# Squares built from the electrons' equations of motion: H₄⁻ as a straight chain with spacing 1.05 Å

H₄⁻, as a straight chain with spacing 1.05 Å. We keep all 5 electrons, in 4 atom-centred combinations of ROHF/6-31G orbitals of the doublet. They are 1 = s(H1), 2 = s(H2), 3 = s(H3), 4 = s(H4). Only the Coulomb integrals (pp|qq) are kept, and the mean field of the others is included in h.

H = Σ h_pq E_pq + ½ Σ (pq|rs) (E_pq E_rs − δ_qr E_ps), where E_pq = a†_p↑ a_q↑ + a†_p↓ a_q↓. It is defined by these rounded integrals, in units of 10 millihartree, with h_pq = h_qp and (pq|rs) = (qp|rs) = (rs|pq). Any others are zero.
h11 = −125, h22 = −152, h33 = −152, h44 = −125, h12 = −25, h13 = 9, h14 = −4, h23 = −31, h24 = 9, h34 = −25
(11|11) = 62, (11|22) = 39, (11|33) = 24, (11|44) = 16, (22|22) = 78, (22|33) = 44, (22|44) = 24, (33|33) = 78, (33|44) = 39, (44|44) = 62

Proved bounds are rounded outwards, and the gaps between them come from the printed numbers. Means, estimates and other approximate numbers below are rounded one at a time, so a list of them can miss its exact total in the last digit, and one that shows as zero may just be small. The bounds and gains that are used to compare choices come from unrounded coefficients, so a proof with rounded ones can differ from them. Choices that are combined are tuned again together, so their gains do not simply add.

The aim is to bound the lowest energy E of 5 electrons from below, with one pair of squares for each spin orbital. Write a1 = a_1↑, s1↓ = 2 a†_1↓ a_1↓ − 1, z1 = E_11 − 1, T12 = E_12 + E_21 and |A|² = A†A. In these terms,
H = −368 − 15 z1 − 6 z2 − 6 z3 − 15 z4 − 25 T12 + 9 T13 − 4 T14 − 31 T23 + 9 T24 − 25 T34 + 31 z1² + 39 z2² + 39 z3² + 31 z4² + 39 z1 z2 + 24 z1 z3 + 16 z1 z4 + 44 z2 z3 + 24 z2 z4 + 39 z3 z4

## A trial state

For an upper bound use a Gutzwiller state ψ. Start from the determinant with these molecular orbitals, given as unnormalized combinations of orbitals 1 to 4:
two electrons in each of (5, 4, 1, −1) and (−1, 1, 4, 5)
one up electron in (5, −4, −4, 5)
Expand it in occupations of the original orbitals, and multiply each term by g_p for every doubly occupied p, with g = (0.7, 0.85, 0.85, 0.7).
Summing exactly over its determinants gives, after rounding,
⟨z⟩ ≈ (0.39, 0.11, 0.11, 0.39), with the variances (0.31, 0.43, 0.43, 0.31)
⟨T12⟩ ≈ 1.31, ⟨T13⟩ ≈ −0.41, ⟨T14⟩ ≈ −0.19, ⟨T23⟩ ≈ 1.17, ⟨T24⟩ ≈ −0.41, ⟨T34⟩ ≈ 1.31
and E ≤ −444.92.

## The squares

The commutator [a_p, H] is a sum of hops h_pq a_q, plus a_p times the potential of the other electrons. Take an operator of that form, with adjustable coefficients:
B_p = (φ_p + Δ_p s_p↓) a_p + Σ f_pq a_q, with φ_p = v_p + Σ Λ_pq z_q, and both sums over q ≠ p.
If B_p were exactly [a_p, H − μN], and removing an electron from p and adding one to it each cost a sharp energy w, measured from the chemical potential μ, then w a_p + B_p and w a_p† − B_p† would both annihilate the ground state. Scaling w and B_p together only changes the weight of their squares, so our w needn't be that energy. So let G_p be (|w a_p + B_p|² + |w a_p† − B_p†|²)/4w, plus the same with the spins exchanged. Its terms with six fermion operators cancel, and expanding gives
G_p = w/2 + ½ Σ f_pq (1 − Λ_pq/2w) T_pq + Δ_p (2 z_p² − 1) + (1 + Δ_p/w) φ_p z_p + (Σ f_pq² + Δ_p² + φ_p²)/2w ≥ 0.
We allow an f_pq only where h_pq isn't zero. Then f_pq + f_qp ≈ 2 h_pq would pay for a whole hop, though it is usually best to pay for only part. Each Δ_p takes 2 Δ_p z_p² out of the repulsion, and the constant is least when w² ≈ Σ f_pq² + Δ_p² + v_p². Whatever hopping is left over can still be bounded by filling levels, and whatever repulsion is left over can be dropped, so long as it stays positive.

## Using only each orbital's own repulsion

Begin with every Λ = 0. For charges that add up to zero, the repulsion is at least about 11.9 Σ z², so equal Δ could be at most about 6.0. Tuning all the coefficients numerically, and keeping the best of five attempts after rounding, gives
w1 = 9.6, B1 = (−6.3 + 6.1 s1↓) a1 − 6.4 a2 + 2 a3 + 0.9 a4
w2 = 14.6, B2 = (−2 + 5.8 s2↓) a2 − 9.7 a1 − 8.6 a3 + 3 a4
w3 = 14.6, B3 = (−2 + 5.8 s3↓) a3 + 3 a1 − 8.6 a2 − 9.7 a4
w4 = 9.6, B4 = (−6.3 + 6.1 s4↓) a4 + 0.9 a1 + 2 a2 − 6.4 a3

Expanded and rounded, without the terms that round to zero, these give
G1 ≈ 5.1 − 10.3 z1 − 3.2 T12 + T13 + 0.5 T14 + 12.2 z1²
G2 ≈ 8.9 − 2.8 z2 − 4.9 T12 − 4.3 T23 + 1.5 T24 + 11.6 z2²
G3 ≈ 8.9 − 2.8 z3 + 1.5 T13 − 4.3 T23 − 4.9 T34 + 11.6 z3²
G4 ≈ 5.1 − 10.3 z4 + 0.5 T14 + T24 − 3.2 T34 + 12.2 z4²

What the unrounded G leave is
H − Σ G ≈ −395.9 − 4.7 z1 − 3.2 z2 − 3.2 z3 − 4.7 z4 − 17 T12 + 6.5 T13 − 4.9 T14 − 22.4 T23 + 6.5 T24 − 17 T34 + 18.8 z1² + 27.4 z2² + 27.4 z3² + 18.8 z4² + 39 z1 z2 + 24 z1 z3 + 16 z1 z4 + 44 z2 z3 + 24 z2 z4 + 39 z3 z4
Exact elimination shows that its quadratic part W(z), before rounding, is nonnegative for charges that add up to zero, so we can drop the square W(z − m), with the tuned centre m = (0.4, 0.1, 0.1, 0.4), which has the same sum as z. With the unrounded coefficients, that leaves a constant of at least −520.33 and a matrix of terms in the E_pq whose eigenvalues, rounded down, are 2.49, 14.21, 25.12 and 68. Filling the lowest gives E ≥ −520.33 + 2·2.49 + 2·14.21 + 25.12 = −461.81.

The lower bound is at most 16.89 below the upper bound. Evaluating each nonnegative part in ψ shows where that slack lies.

| part | slack |
| --- | --- |
| G1 | 2.07 |
| G2 | 1.65 |
| G3 | 1.65 |
| G4 | 2.07 |
| the dropped square W(z − m) | 8.22 |
| the one-electron part, above its minimum | 1.22 |
| rounding of the total and of the rows above | 0.01 |

## Adding the other orbitals' charges

The Δ are limited by the patterns of charges on which W nearly vanishes, and it is smallest on about (−0.7, 1.0, −1.0, 0.7). These squares make each charge fluctuate, but say nothing about how different charges are correlated, so the bound acts as if they fluctuated together in the cheapest way. A term Λ_pq lets G_p limit the covariance of z_p and z_q, so it should help most where the covariance that the bound assumes is furthest from that in ψ. The table has every pair. The last column is the gain from allowing that pair's two Λ (computed, allowing several squares for each orbital, and not proved).

| pair | covariance that the bound assumes | in ψ | gain |
| --- | --- | --- | --- |
| 1–2 | −0.21 | −0.21 | 1.58 |
| 1–3 | 0.21 | −0.05 | 2.60 |
| 1–4 | −0.15 | −0.06 | 1.77 |
| 2–3 | −0.30 | −0.17 | 2.13 |
| 2–4 | 0.21 | −0.05 | 2.60 |
| 3–4 | −0.21 | −0.21 | 1.58 |

A pair can help with others though not alone, so we start from all those in the table, and leave out each in turn, smallest gain first, if 90% of their combined gain remains. With several squares still allowed, all the pairs in the table would together gain about 3.66, and 2–3 and 2–4 alone give 3.48 of that. Tuning again as before, with just one G for each orbital, gives
w1 = 19.4, B1 = (−12.9 + 12.3 s1↓) a1 − 13 a2 + 3.9 a3 + 1.5 a4
w2 = 10.3, B2 = (5 + 2.8 s2↓ − 9.2 z3 − 12.9 z4) a2 − 7 a1 − 8.7 a3 + 3.4 a4
w3 = 19.8, B3 = (−2.8 + 8.5 s3↓ + 3.6 z2) a3 + 3.9 a1 − 10.4 a2 − 13.2 a4
w4 = 10.3, B4 = (−6.9 + 6.5 s4↓ − 1.3 z2) a4 + 0.8 a1 + 2.2 a2 − 6.9 a3

Expanded and rounded, without the terms that round to zero, these give
G1 ≈ 10.4 − 21.1 z1 − 6.5 T12 + 2 T13 + 0.8 T14 + 24.6 z1²
G2 ≈ 10.6 + 6.4 z2 − 4.5 z3 − 6.3 z4 − 3.5 T12 − 6.3 T23 + 2.8 T24 + 5.6 z2² + 4.1 z3² + 8.1 z4² − 11.7 z2 z3 − 16.4 z2 z4 + 11.5 z3 z4
G3 ≈ 10.9 − 0.5 z2 − 4 z3 + 2 T13 − 4.7 T23 − 6.6 T34 + 0.3 z2² + 17 z3² + 5.1 z2 z3
G4 ≈ 5.6 + 0.9 z2 − 11.3 z4 + 0.4 T14 + 1.2 T24 − 3.5 T34 + 0.1 z2² + 13 z4² − 2.1 z2 z4

What the unrounded G leave is
H − Σ G ≈ −405.5 + 6.1 z1 − 12.7 z2 + 2.5 z3 + 2.5 z4 − 15 T12 + 5.1 T13 − 5.2 T14 − 20 T23 + 5.1 T24 − 15 T34 + 6.4 z1² + 33 z2² + 17.9 z3² + 9.9 z4² + 39 z1 z2 + 24 z1 z3 + 16 z1 z4 + 50.6 z2 z3 + 42.5 z2 z4 + 27.5 z3 z4
Exact elimination shows that its quadratic part W(z), before rounding, is nonnegative for charges that add up to zero, so we can drop the square W(z − m), with the tuned centre m = (0.41, 0.09, 0.09, 0.41), which has the same sum as z. With the unrounded coefficients, that leaves a constant of at least −526.25 and a matrix of terms in the E_pq whose eigenvalues, rounded down, are 4.32, 16.95, 25.34 and 62.98. Filling the lowest gives E ≥ −526.25 + 2·4.32 + 2·16.95 + 25.34 = −458.37.

The lower bound is at most 13.45 below the upper bound. Evaluating each nonnegative part in ψ shows where that slack lies.

| part | slack |
| --- | --- |
| G1 | 4.19 |
| G2 | 3.29 |
| G3 | 2.28 |
| G4 | 2.33 |
| the dropped square W(z − m) | 0.26 |
| the one-electron part, above its minimum | 1.10 |

## Result

So −458.37 ≤ E ≤ −444.92 is proved for this Hamiltonian. The window is 13.45 wide (about 135 millihartree). Diagonalizing in floating point gives E ≈ −445.26, which isn't part of the proof.

# The same method for the π and unpaired electrons of the pentadienyl radical with its C3–C4–C5–H11 dihedral at 65°

The pentadienyl radical (C₅H₇, SMILES C=C[CH]C=C, with its heavy atoms numbered from the left), turned about its C4–C5 bond so that the dihedral C3–C4–C5–H11 is 65° (from 0°). Bond lengths in Å: C1–C2 1.35; C3–C4 1.40. We keep 5 electrons in 5 atom-centred combinations of ROHF/6-31G orbitals of the doublet, and freeze the other 32. They are 1 = p(C1), 2 = p(C2), 3 = p(C3), 4 = p(C4), 5 = p(C5). Only the Coulomb integrals (pp|qq) are kept, and the mean field of the others is included in h. Off-diagonal elements of h that are smaller than 20 millihartree are dropped.

H = Σ h_pq E_pq + ½ Σ (pq|rs) (E_pq E_rs − δ_qr E_ps), where E_pq = a†_p↑ a_q↑ + a†_p↓ a_q↓. It is defined by these rounded integrals, in units of 5 millihartree, with h_pq = h_qp and (pq|rs) = (qp|rs) = (rs|pq). Any others are zero.
h11 = −229, h22 = −270, h33 = −282, h44 = −266, h55 = −230, h12 = −29, h23 = −28, h34 = −30, h45 = −12
(11|11) = 119, (11|22) = 65, (11|33) = 40, (11|44) = 28, (11|55) = 22, (22|22) = 126, (22|33) = 63, (22|44) = 41, (22|55) = 29, (33|33) = 122, (33|44) = 65, (33|55) = 44, (44|44) = 123, (44|55) = 63, (55|55) = 108

The aim is to bound the lowest energy E of 5 electrons from below, with one pair of squares for each spin orbital. Write a1 = a_1↑, s1↓ = 2 a†_1↓ a_1↓ − 1, z1 = E_11 − 1, T12 = E_12 + E_21 and |A|² = A†A. In these terms,
H = −817 − 14.5 z1 − 9 z2 − 9 z3 − 7.5 z4 − 18 z5 − 29 T12 − 28 T23 − 30 T34 − 12 T45 + 59.5 z1² + 63 z2² + 61 z3² + 61.5 z4² + 54 z5² + 65 z1 z2 + 40 z1 z3 + 28 z1 z4 + 22 z1 z5 + 63 z2 z3 + 41 z2 z4 + 29 z2 z5 + 65 z3 z4 + 44 z3 z5 + 63 z4 z5

## A trial state

For an upper bound use a Gutzwiller state ψ. Start from the determinant with these molecular orbitals, given as unnormalized combinations of orbitals 1 to 5:
two electrons in each of (−2, 4, 16, 20, 9) and (20, 13, 3, −2, −2)
one up electron in (3, −1, −7, −3, 20)
Expand it in occupations of the original orbitals, and multiply each term by g_p for every doubly occupied p, with g = (0.45, 0.9, 0.8, 0.5, 0.35).
Summing exactly over its determinants gives, after rounding,
⟨z⟩ ≈ (0.07, −0.05, 0.01, −0.04, 0.01), with the variances (0.29, 0.33, 0.32, 0.29, 0.04)
⟨T12⟩ ≈ 1.71, ⟨T23⟩ ≈ 0.65, ⟨T34⟩ ≈ 1.67, ⟨T45⟩ ≈ 0.41
and E ≤ −901.54.

## Using only each orbital's own repulsion

Begin with every Λ = 0. For charges that add up to zero, the repulsion is at least about 23.2 Σ z², so equal Δ could be at most about 11.6. Tuning all the coefficients numerically, and keeping the best of five attempts after rounding, gives
w1 = 27.7, B1 = (−1.4 + 17.3 s1↓) a1 − 21.6 a2
w2 = 39.4, B2 = (1.6 + 9.4 s2↓) a2 − 30.7 a1 − 22.8 a3
w3 = 42, B3 = (0.9 + 12.8 s3↓) a3 − 24.3 a2 − 31.7 a4
w4 = 25.5, B4 = (2.6 + 10.5 s4↓) a4 − 19.3 a3 − 12.8 a5
w5 = 15.9, B5 = (−2.7 + 13.7 s5↓) a5 − 8 a4

Expanded and rounded, without the terms that round to zero, these give
G1 ≈ 10.4 − 2.3 z1 − 10.8 T12 + 34.6 z1²
G2 ≈ 30 + 2 z2 − 15.4 T12 − 11.4 T23 + 18.8 z2²
G3 ≈ 29.2 + 1.2 z3 − 12.2 T23 − 15.9 T34 + 25.6 z3²
G4 ≈ 15.1 + 3.7 z4 − 9.7 T34 − 6.4 T45 + 21 z4²
G5 ≈ 2.4 − 5 z5 − 4 T45 + 27.4 z5²

What the unrounded G leave is
H − Σ G ≈ −904 − 12.2 z1 − 11 z2 − 10.2 z3 − 11.2 z4 − 13 z5 − 2.9 T12 − 4.5 T23 − 4.5 T34 − 1.6 T45 + 24.9 z1² + 44.2 z2² + 35.4 z3² + 40.5 z4² + 26.6 z5² + 65 z1 z2 + 40 z1 z3 + 28 z1 z4 + 22 z1 z5 + 63 z2 z3 + 41 z2 z4 + 29 z2 z5 + 65 z3 z4 + 44 z3 z5 + 63 z4 z5
Exact elimination shows that its quadratic part W(z), before rounding, is nonnegative for charges that add up to zero, so we can drop the square W(z − m), with the tuned centre m = (0.03, −0.03, −0.02, −0.07, 0.09), which has the same sum as z. With the unrounded coefficients, that leaves a constant of at least −838.02 and a matrix of terms in the E_pq whose eigenvalues, rounded down, are −19.76, −15.55, −13.57, −10.97 and −6.25. Filling the lowest gives E ≥ −838.02 − 2·19.76 − 2·15.55 − 13.57 = −922.21.

The lower bound is at most 20.67 below the upper bound.

| part | slack |
| --- | --- |
| G1 | 2.02 |
| G2 | 2.38 |
| G3 | 3.11 |
| G4 | 2.39 |
| G5 | 1.84 |
| the dropped square W(z − m) | 6.80 |
| the one-electron part, above its minimum | 2.13 |

## Adding the other orbitals' charges

The Δ are limited by the patterns of charges on which W nearly vanishes, and it is smallest on about (−0.7, 1.0, −0.8, 0.5, 0.0). The table has every pair. The last column is the gain from allowing that pair's two Λ (computed, allowing several squares for each orbital, and not proved).

| pair | covariance that the bound assumes | in ψ | gain |
| --- | --- | --- | --- |
| 1–2 | −0.26 | −0.26 | 1.29 |
| 1–3 | 0.22 | −0.01 | 1.38 |
| 1–4 | −0.15 | −0.02 | 0.48 |
| 1–5 | 0.00 | 0.00 | 0.00 |
| 2–3 | −0.35 | −0.05 | 2.38 |
| 2–4 | 0.27 | −0.01 | 1.14 |
| 2–5 | −0.04 | 0.00 | 0.09 |
| 3–4 | −0.30 | −0.24 | 1.27 |
| 3–5 | 0.08 | −0.02 | 0.54 |
| 4–5 | −0.11 | −0.02 | 0.60 |

A pair can help with others though not alone, so we start from all those in the table, and leave out each in turn, smallest gain first, if 90% of their combined gain remains. With several squares still allowed, all the pairs in the table would together gain about 5.74, and 1–2, 1–3, 2–3 and 2–4 alone give 5.19 of that. Tuning again as before, with just one G for each orbital, gives
w1 = 40.5, B1 = (−1.5 + 29.8 s1↓ + 22.2 z2 + 5.3 z3) a1 − 22.5 a2
w2 = 69.9, B2 = (2.7 + 25.3 s2↓ + 18.2 z1 + 8.5 z3 + 0.8 z4) a2 − 46.6 a1 − 37.7 a3
w3 = 50.2, B3 = (1.6 + 18.5 s3↓ + 14.4 z1 + 19.4 z2) a3 − 23.2 a2 − 37.8 a4
w4 = 26.5, B4 = (2.7 + 9.7 s4↓ − 0.7 z2) a4 − 20 a3 − 14.4 a5
w5 = 16, B5 = (−2.8 + 13.4 s5↓) a5 − 8.7 a4

Expanded and rounded, without the terms that round to zero, these give
G1 ≈ 7.7 − 2.6 z1 − 0.8 z2 − 0.2 z3 − 8.2 T12 + 59.6 z1² + 6.1 z2² + 0.3 z3² + 38.5 z1 z2 + 9.2 z1 z3 + 2.9 z2 z3
G2 ≈ 40 + 0.7 z1 + 3.7 z2 + 0.3 z3 − 20.3 T12 − 17.7 T23 + 2.4 z1² + 50.6 z2² + 0.5 z3² + 24.8 z1 z2 + 2.2 z1 z3 + 0.2 z1 z4 + 11.6 z2 z3 + 1.1 z2 z4 + 0.1 z3 z4
G3 ≈ 29.6 + 0.5 z1 + 0.6 z2 + 2.2 z3 − 9.4 T23 − 18.9 T34 + 2.1 z1² + 3.7 z2² + 37 z3² + 5.6 z1 z2 + 19.7 z1 z3 + 26.5 z2 z3
G4 ≈ 16.9 − 0.1 z2 + 3.7 z4 − 10 T34 − 7.2 T45 + 19.4 z4² − z2 z4
G5 ≈ 2.8 − 5.1 z5 − 4.4 T45 + 26.8 z5²

What the unrounded G leave is
H − Σ G ≈ −914 − 13.1 z1 − 12.4 z2 − 11.3 z3 − 11.2 z4 − 12.9 z5 − 0.6 T12 − 0.9 T23 − 1.1 T34 − 0.5 T45 − 4.5 z1² + 2.6 z2² + 23.1 z3² + 42.1 z4² + 27.2 z5² − 3.9 z1 z2 + 8.9 z1 z3 + 27.8 z1 z4 + 22 z1 z5 + 22 z2 z3 + 40.9 z2 z4 + 29 z2 z5 + 64.9 z3 z4 + 44 z3 z5 + 63 z4 z5
Exact elimination shows that its quadratic part W(z), before rounding, is nonnegative for charges that add up to zero, so we can drop the square W(z − m), with the tuned centre m = (−0.02, −0.01, −0.01, −0.1, 0.14), which has the same sum as z. With the unrounded coefficients, that leaves a constant of at least −851.22 and a matrix of terms in the E_pq whose eigenvalues, rounded down, are −14.06, −13.12, −12.67, −12.08 and −10.99. Filling the lowest gives E ≥ −851.22 − 2·14.06 − 2·13.12 − 12.67 = −918.25.

The lower bound is at most 16.71 below the upper bound.

| part | slack |
| --- | --- |
| G1 | 3.03 |
| G2 | 3.96 |
| G3 | 2.84 |
| G4 | 2.88 |
| G5 | 2.09 |
| the dropped square W(z − m) | 1.37 |
| the one-electron part, above its minimum | 0.52 |
| rounding of the total and of the rows above | 0.02 |

## Result

So −918.25 ≤ E ≤ −901.54 is proved for this Hamiltonian. The window is 16.71 wide (about 84 millihartree). Diagonalizing in floating point gives E ≈ −902.66, which isn't part of the proof.